Is there a gap in a four-state chain with the moves 02 ↔ 20, 03 ↔ 30 and 12 ↔ 21?

Each site of an infinite chain has the states |0⟩, |1⟩, |2⟩, |3⟩, and H = Σhᵢ, where hᵢ acts on 2 consecutive sites as 3P₁ + P₂ + P₃ + P₄, with orthogonal projectors on
P₁: |02⟩ − |20⟩
P₂: |03⟩ − 2|30⟩
P₃: 2|12⟩ − |21⟩
P₄: |22⟩
Bound Δ, the infimum of the positive spectrum over all finite defects and domain walls between zero-energy states.

Lower bounds on the levels εₘ are rounded down.

The moves conserve the counts N(1), N(2) and N(3). Up to period 3, the repeating patterns on which no term acts are 0, 1, 3, 01, 13, 23, 001, 011, 113, 133 and 233.

On 3 sites, h₁+h₂ splits the strings on which it acts into connected classes:
002 020 200: [[3,−3,0], [−3,6,−3], [0,−3,3]]/2, eigenvalues 0, 3/2, 9/2
003 030 300 (and 2 more with this spectrum): [[1,−2,0], [−2,5,−2], [0,−2,4]]/5, eigenvalues 0, 3/5, 7/5
012 021 201 (and 1 more with this spectrum): [[8,−4,0], [−4,17,−15], [0,−15,15]]/10, characteristic polynomial x(10x² − 40x + 27), eigenvalues 0, (20 − √130)/10, (20 + √130)/10
022 202 220: [[5,−3,0], [−3,6,−3], [0,−3,5]]/2, characteristic polynomial (2x − 5)(2x² − 11x + 6), eigenvalues (11 − √73)/4, 5/2, (11 + √73)/4
031 301 (and 3 more with this spectrum): [[1,−2], [−2,4]]/5, eigenvalues 0, 1
032 302 320 (and 1 more with this spectrum): [[2,−4,0], [−4,23,−15], [0,−15,15]]/10, characteristic polynomial x(5x² − 20x + 9), eigenvalues 0, (10 − √55)/5, (10 + √55)/5
122 212 221: [[9,−2,0], [−2,5,−2], [0,−2,6]]/5, eigenvalues 3/5, 7/5, 2
222: 2
223 (and 1 more with this spectrum): 1

Lower bounds. Let εₘ be the least nonzero level of m consecutive terms with open ends. Terms more than 1 apart commute, so their products are ≥ 0, and ‖h‖ ≤ 3. Squaring the block and adding its translates, as Knabe did, then gives Δ ≥ (mεₘ − 3)/(m − 1), which no length below makes positive. A semidefinite program also looks for a γ for which H² − γH splits into positive m-term pieces and positive distant products, so Δ ≥ γ.
m | largest matrix | εₘ ≥ | in the class of | unknowns in the program | γ | seconds
2 | 3 | 0.5167 | 032 | 4 | fails (≈ −0.0015) | 0.03
3 | 6 | 0.3179 | 0332 | 43 | none | 0.09
4 | 10 | 0.1993 | 11002 | 339 | none | 0.3
5 | 20 | 0.1388 | 110002 | – | not run | 0.4
6 | 35 | 0.1033 | 1100002 | – | not run | 2

Upper bounds. H maps a finite defect in such patterns only to other shapes and positions of it, and any positive level among these is at least Δ (z is the Bloch phase per step, tried at ±1). A search of hundreds of defects for low levels gave these examples:
- …111 03 111… and …111 30 111… form a closed class, which stays in place. On it 5H = [[1,−2], [−2,4]]. Here there is 1 zero mode, and the next level is 1.
- …000 3 000… only hops, in steps of 1. On it 5H = 5 − 2z − 2z⁻¹. At z = 1 this is 1/5.
- …000 2 000… only hops, in steps of 1. On it 2H = 6 − 3z − 3z⁻¹. Its rank is 0 at z = 1 but 1 at z = −1. So a band rises continuously from zero, as about 1.5 times the squared change in wave number.

Hence Δ = 0, and no block of any length could give a positive bound.